Exactly solvable pieces for the mixed-spin (1, 2) Heisenberg model on the bond-decorated square-octagon lattice, J = (1, 1/2)

Spins 1 (A and C sites) and 2 (B sites) sit on the infinite square-octagon lattice with an extra site on every bond. Its 2D cell has ten sites (A1 to A4, B1 to B4, C1, C2), and C1(0,1) is C1 shifted by (0,1) cells. Each cell's twelve bonds form two symmetry classes:
class 1, J₁ = 1: A1–B1, A1–B2, A2–B1, A2–B3, A3–B3, A3–B4, A4–B2, A4–B4 (making octagons)
class 2, J₂ = 1/2: A1–C1, A2–C2, A3–C1(0,1), A4–C2(1,0) (making three-site paths)
H = Σ J Sᵢ·Sⱼ counts each bond once, with ħ = 1. Bound the ground-state energy per site, e.

Decimal bounds are rounded outwards (lower ones down, upper ones up). Gaps and percentages come from the printed numbers.

Let cₖ be the mean of ⟨S·S⟩ over class k. The classes have 4/5 and 2/5 bonds per site, so e = (4/5)c₁ + (1/5)c₂. An operator inequality on a small piece, averaged over its symmetry copies, constrains c₁ and c₂ in any state. Minimizing e under such constraints gives a lower bound. A piece's sites are numbered as listed, and a sum of spins shares its letter with its quantum number.

Single bonds allow −3 ≤ c₁ ≤ 2 for spins 1 and 2 and −2 ≤ c₂ ≤ 1 for spins 1 and 1, so e ≥ −14/5, with the optimum c = (−3, −2).

Stars.
(a) On the two-arm star {A1, B1, B2}, K = S₂+S₃ and T = S₁+K give S₁·K = (1/2)T(T+1) − (1/2)K(K+1) − 1, with minimum −5 at (K, T) = (4, 3) (next −4 at (3, 2), then −3 at (2, 1)). Its two bonds of class 1 give 2c₁ ≥ −5, which the last optimum's −6 violates.
(b) On the three-arm star {A1, C1, B1, B2}, K = S₂+S₃+S₄ and T = S₁+K give S₁·K = (1/2)T(T+1) − (1/2)K(K+1) − 1, with minimum −6 at (K, T) = (5, 4) (next −5 at (4, 3), then −4 at (3, 2)). Its bonds 1–3, 1–4 (class 1) and 1–2 (class 2) give 2c₁ + c₂ ≥ −6, which the last optimum's −8 violates.
By (a) and (b), e = (1/5)(2c₁) + (1/5)(2c₁ + c₂) ≥ −1 − 6/5 = −11/5, now at c = (−5/2, −1).

Trial states give upper bounds.
Put B1, B2, B3, B4, C1 and C2 down and A1, A2, A3 and A4 up in every cell. Then 8 of 8 and 4 of 4 bonds are antiparallel, so c = (−2, −1) and e ≤ −9/5 = −1.8.
On each antiparallel bond, with i up and j down, now apply exp(−2iθ SˣᵢSʸⱼ), and write s = sin θ, u = cos θ. These gates commute, and a partner of spin S shortens a site's mean spin by u^(2S). Summing 2S over a site's partners gives m = 10 (A1, A2, A3, A4) and 4 (B1, B2, B3, B4, C1, C2). With g = uᵐ⁻¹, a gated bond's ⟨S·S⟩ is multiplied by gᵢgⱼ + s(gᵢ + gⱼ):
  c₁ = −2u¹² − 2su³ − 2su⁹
  c₂ = −u¹² − su³ − su⁹
At s = 0.15, c ≈ (−2.3055, −1.1527) and e ≤ −2.0749.

Each row keeps the pieces above it, except in the last column. Gaps run from the exact fractions above to the −2.0749 of the gated state, relative to its magnitude.
pieces added | inequalities kept for these pieces (the strongest for each left side) | e ≥ | gap | e ≥ from these and single bonds
single bonds | 4 | −2.8000 | 35% | −2.8000
stars | 4 | −2.2000 | 6.0% | −2.2000
Of the inequalities kept in all rows together, two aren't printed above, as no bound in the table needs them.

So −2.2000 ≤ e ≤ −2.0749. The gated state leaves slack 0.3890 in (a) and 0.2363 in (b). Multiplied by 1/5 and 1/5, that is 62% and 38% of the gap of 0.1251. With e ≤ −2.0749, the inequalities above force −2.500 ≤ c₁ ≤ −2.187; −1.626 ≤ c₂ ≤ −0.374. Separable pairs have c₁ ≥ −2, so there are entangled bonds in class 1.

Varying J₂ alone also uses:
  2c₂ ≥ −3, from equal weights on the two-arm star {C1, A1, A3(0,−1)}
The bound is then a broken line:
J₂ | optimal c | e ≥
0 to 1 | (−5/2, −1) | −2 − (2/5)J₂
1 to 2 | (−9/4, −3/2) | −9/5 − (3/5)J₂